Proving Temple's hypothesis for ¹A₁, ³T₂ and ¹T₂ in He₄H⁷⁺ (centred tetrahedron, R = 0.8 bohr)

Two electrons move in the continuum around fixed nuclei: He(1), He(2), He(3) and He(4) form a regular tetrahedron, at a distance R from H at its centre, where R = 0.8. In atomic units Ĥ = h₁ + h₂ + 1/r₁₂, with h = −∇²/2 − 1/r_H − 2/r_He(1) − 2/r_He(2) − 2/r_He(3) − 2/r_He(4). Energies omit the nuclear repulsion, 4·2/0.8 + 6·4/1.3064 ≈ 28.371. The point group is Td, with H at (0, 0, 0) and He(1) at (0.46, 0.46, 0.46) and the others placed by symmetry. In each of the sectors ¹A₁ (totally symmetric), ³T₂ (transforming like z) and ¹T₂, the levels are E₀ ≤ E₁ ≤ …, with each multiplet counted once. How much repulsion must a bound on E₁ keep for Temple's inequality to bound E₀?

Bounds are rounded outwards (lower ones and ρ down, upper ones up). Gaps and widths come from the printed numbers, and the gaps are rounded up.

For a normalized ψ of K symmetrized correlated Gaussians, λ = ⟨Ĥ⟩ is an upper bound and r = (Ĥ − λ)ψ is the residual. If λ < ρ ≤ E₁, then (Ĥ − E₀)(Ĥ − ρ) ≥ 0, which gives Temple's E₀ ≥ λ − ‖r‖²/(ρ − λ). Even with half its kinetic energy, h is certified to stay above −11.4. So with T the electrons' kinetic energy and any s > 0, Ĥ + c ≥ (T + s)/2 for c = 22.8 + s/2. Dividing the product by Ĥ + c discounts the residual's short wavelengths, and gives the weighted bound E₀ ≥ λ − μ(ρ + c)/(ρ − λ) for a certified μ ≥ 2⟨r|(T + s)⁻¹|r⟩. Both norms are rounded up far enough to cover the rounding of λ.

The states of h below −2.18 are counted by the eigenvalues above 1 of its Birman–Schwinger kernel. Expanding that in 1925 Sturmians, with a bound on the rest, shows that eigenvalue number 27 is at most 0.955, so there are only 26: 4×a₁ + 5×t₂ + 2×e + t₁. Gaussian orbitals |i⟩ approximate those, and 2×t₂ + 2×a₁ + e more, marked °, allow for correlation. Bounds on their residuals prove h ≥ Σ eᵢ|i⟩⟨i| − 2.18(1 − P), where P projects on all 36. These are the main ones used below, with their radius about the centre of charge, their mean inverse distance from each kind of centre (which shows where they sit) and their e:

orbital | √⟨r²⟩ | ⟨1/r_H⟩ | ⟨1/r_He(1)⟩ | e
1a₁ | 0.738 | 1.94 | 1.25 | −9.478
1t₂ | 0.997 | 1.20 | 1.20 | −6.924
2a₁ | 1.44 | 1.27 | 0.82 | −4.715
2t₂ | 1.38 | 0.87 | 0.85 | −4.278
3t₂ | 2.0 | 0.66 | 0.61 | −3.334
3a₁ | 2.1 | 0.76 | 0.67 | −2.871
4t₂ | 2.3 | 0.54 | 0.54 | −2.518
5t₂ | 2.6 | 0.49 | 0.48 | −2.370
6t₂° | 1.7 | 1.20 | 0.88 | −1.769
5a₁° | 1.8 | 1.57 | 1.10 | −1.410
7t₂° | 1.9 | 0.93 | 1.01 | −0.952

Without repulsion a configuration has its bare energy, the sum of its e. A state with an electron outside P is only known to lie above −9.478 − 2.18 = −11.658, a ceiling on every bound from these orbitals. Bazley's projection restores part of the repulsion: by Cauchy–Schwarz, 1/r₁₂ is at least the operator that is (Q r₁₂ Q)⁻¹ on a set Q of configurations and 0 elsewhere, so that replacement lowers every level. A bound is set either by an eigenvalue of the matrix inside Q or by something left outside. Q starts from the lowest two configurations. Each later step adds the lowest one outside if that holds the bound down, and otherwise the one that gains most at that step. The first few give a certificate: with their bare energies D on a diagonal and a rounded matrix M ≥ Q r₁₂ Q, completing squares in D + M⁻¹ − x leaves as many negative ones as there are eigenvalues below x. That is done with the exact M⁻¹ and shown rounded, without terms under 0.0005, and rounding M and x can leave it a little below the table's row for the same configurations. The conclusions use each table's last row, and not these short certificates. Each table also shows how far below λ the two bounds on E₀ fall with that ρ, rounded up.

¹A₁ has 6·7/2 (a₁⊗a₁) + 7·8/2 (t₂⊗t₂) + 3·4/2 (e⊗e) + 1·2/2 (t₁⊗t₁) = 56 configurations. With K = 64 (88 s), λ = −17.6919895, ‖r‖² = 0.291, s = 5, c = 25.3 and μ = 2.68×10⁻⁵.

added to Q | its bare energy | ρ set by | ρ | ρ − λ | Temple gap | weighted gap
nothing |  | 1a₁ 2a₁ | −14.193 | 3.4989895 | 0.0832 | 0.0000851
(1a₁)² | −9.478 − 9.478 = −18.956 | 1a₁ 2a₁ | −14.193 | 3.4989895 | 0.0832 | 0.0000851
1a₁ 2a₁ | −9.478 − 4.715 = −14.193 | (1t₂)² | −13.848 | 3.8439895 | 0.0758 | 0.0000799
(1t₂)² | −6.924 − 6.924 = −13.848 | Q's matrix | −13.466 | 4.2259895 | 0.0689 | 0.0000751
1a₁ 3a₁ | −9.478 − 2.871 = −12.349 | Q's matrix | −13.445 | 4.2469895 | 0.0686 | 0.0000749
1a₁ 5a₁° | −9.478 − 1.410 = −10.888 | Q's matrix | −13.425 | 4.2669895 | 0.0682 | 0.0000746
1t₂ 3t₂ | −6.924 − 3.334 = −10.258 | Q's matrix | −13.407 | 4.2849895 | 0.0680 | 0.0000744
all 56 |  | Q's matrix | −13.318 | 4.3739895 | 0.0666 | 0.0000735

Dropping the repulsion already gives ρ > λ. For the first three, with x = −13.467:

rows of M | rows of M⁻¹, to four decimals | diagonal of D + M⁻¹ − x
0.959  −0.272  −0.263 | 1.1566  0.1778  0.2312 | −4.3324
−0.272  1.457  0.240 | 0.1778  0.7385  −0.1154 | 0.0125
−0.263  0.240  1.131 | 0.2312  −0.1154  0.9624 | 0.5814

The quadratic form is about −4.332(v₁ − 0.041v₂ − 0.053v₃)² + 0.594(v₃ − 0.178v₂)² + 0.0010v₂². Outside Q nothing is below 1a₁ 3a₁ at −12.349, so E₁ ≥ −13.467, against the table's −13.466.

³T₂ has 6·7 (a₁⊗t₂) + 7·6/2 (t₂⊗t₂) + 7·3 (t₂⊗e) + 7·1 (t₂⊗t₁) + 3·1 (e⊗t₁) = 94 configurations. With K = 128 (120 s), λ = −15.5472428, ‖r‖² = 0.219, s = 5, c = 25.3 and μ = 1.87×10⁻⁵.

added to Q | its bare energy | ρ set by | ρ | ρ − λ | Temple gap | weighted gap
nothing |  | 1a₁ 2t₂ | −13.756 | 1.7912428 | 0.123 | 0.0001206
1a₁ 1t₂ | −9.478 − 6.924 = −16.402 | 1a₁ 2t₂ | −13.756 | 1.7912428 | 0.123 | 0.0001206
1a₁ 2t₂ | −9.478 − 4.278 = −13.756 | Q's matrix | −13.078 | 2.4692428 | 0.0887 | 0.0000926
1a₁ 5t₂ | −9.478 − 2.370 = −11.848 | Q's matrix | −13.067 | 2.4802428 | 0.0883 | 0.0000923
1a₁ 7t₂° | −9.478 − 0.952 = −10.430 | Q's matrix | −13.055 | 2.4922428 | 0.0879 | 0.0000919
1a₁ 4t₂ | −9.478 − 2.518 = −11.996 | Q's matrix | −13.050 | 2.4972428 | 0.0877 | 0.0000918
2a₁ 2t₂ | −4.715 − 4.278 = −8.993 | Q's matrix | −13.044 | 2.5032428 | 0.0875 | 0.0000916
all 94 |  | Q's matrix | −13.020 | 2.5272428 | 0.0867 | 0.0000909

Dropping the repulsion already gives ρ > λ. For the first three, with x = −13.067:

rows of M | rows of M⁻¹, to four decimals | diagonal of D + M⁻¹ − x
1.303  −0.027  −0.023 | 0.7679  0.0158  0.0087 | −2.5671
−0.027  1.476  −0.290 | 0.0158  0.6933  0.0788 | 0.0043
−0.023  −0.290  2.556 | 0.0087  0.0788  0.4003 | 1.6193

The quadratic form is about −2.567(v₁ − 0.006v₂ − 0.003v₃)² + 1.619(v₃ + 0.049v₂)² + 0.0005v₂². Outside Q nothing is below 1a₁ 3t₂ at −12.812, so E₁ ≥ −13.067.

¹T₂ has 6·7 (a₁⊗t₂) + 7·8/2 (t₂⊗t₂) + 7·3 (t₂⊗e) + 7·1 (t₂⊗t₁) + 3·1 (e⊗t₁) + 1·2/2 (t₁⊗t₁) = 102 configurations. With K = 128 (99 s), λ = −15.193268, ‖r‖² = 0.301, s = 5, c = 25.3 and μ = 4.47×10⁻⁵.

added to Q | its bare energy | ρ set by | ρ | ρ − λ | Temple gap | weighted gap
nothing |  | (1t₂)² | −13.848 | 1.345268 | 0.224 | 0.000381
1a₁ 1t₂ | −9.478 − 6.924 = −16.402 | (1t₂)² | −13.848 | 1.345268 | 0.224 | 0.000381
(1t₂)² | −6.924 − 6.924 = −13.848 | 1a₁ 2t₂ | −13.756 | 1.437268 | 0.210 | 0.000360
1a₁ 2t₂ | −9.478 − 4.278 = −13.756 | Q's matrix | −13.148 | 2.045268 | 0.148 | 0.000266
1t₂ 2t₂ | −6.924 − 4.278 = −11.202 | Q's matrix | −13.138 | 2.055268 | 0.147 | 0.000265
1t₂ 3t₂ | −6.924 − 3.334 = −10.258 | Q's matrix | −13.132 | 2.061268 | 0.147 | 0.000264
1t₂ 6t₂° | −6.924 − 1.769 = −8.693 | Q's matrix | −13.127 | 2.066268 | 0.146 | 0.000264
all 102 |  | Q's matrix | −13.088 | 2.105268 | 0.143 | 0.000260

Dropping the repulsion already gives ρ > λ. For the first three, with x = −13.149:

rows of M | rows of M⁻¹, to four decimals | diagonal of D + M⁻¹ − x
1.000  −0.207  0.015 | 1.0366  0.1781  0.0180 | −2.2164
−0.207  1.228  −0.233 | 0.1781  0.8707  0.1386 | 0.1717
0.015  −0.233  1.444 | 0.0180  0.1386  0.7147 | 0.1077

The quadratic form is about −2.216(v₁ − 0.080v₂ − 0.008v₃)² + 0.186(v₂ + 0.753v₃)² + 0.0023v₃². Outside Q nothing is below 1a₁ 3t₂ at −12.812, so E₁ ≥ −13.149, against the table's −13.148.

Below, E₀ is enclosed by λ and the smallest gap. Separate Ritz calculations bound E₁ from above. The width of E₀'s enclosure is given relative to the ionization energy (the ion's ground energy, from a separate trial function, less this level's upper bound: −9.477 + 17.691 = 8.214 for ¹A₁, −9.477 + 15.547 = 6.070 for ³T₂, −9.477 + 15.193 = 5.716 for ¹T₂).

sector | leading configurations of E₀ → E₁ (uncertified) | E₀ | width | E₁ | E₁ − E₀
¹A₁ | (1a₁)² (98%) → 1a₁ 2a₁ (94%) | [−17.6920630, −17.6919895] | 0.00089% | [−13.318, −13.266] | [4.373, 4.427]
³T₂ | 1a₁ 1t₂ (over 99%) → 1a₁ 2t₂ (98%) | [−15.5473337, −15.5472428] | 0.0015% | [−13.02, −12.993] | [2.527, 2.555]
¹T₂ | 1a₁ 1t₂ (97%) → 1a₁ 2t₂ (66%) | [−15.193528, −15.193268] | 0.0045% | [−13.088, −13.065] | [2.105, 2.129]

The second Ritz value of ψ's Gaussians, −13.162 in ¹A₁, −12.862 in ³T₂ and −12.837 in ¹T₂, is above E₁ and would be a false ρ. The lowest triplet is ³T₂, as the same methods give ³A₁ ≥ −13.468, ³T₁ ≥ −13.066, ³E ≥ −12.720 and at least −11.658 in every other sector.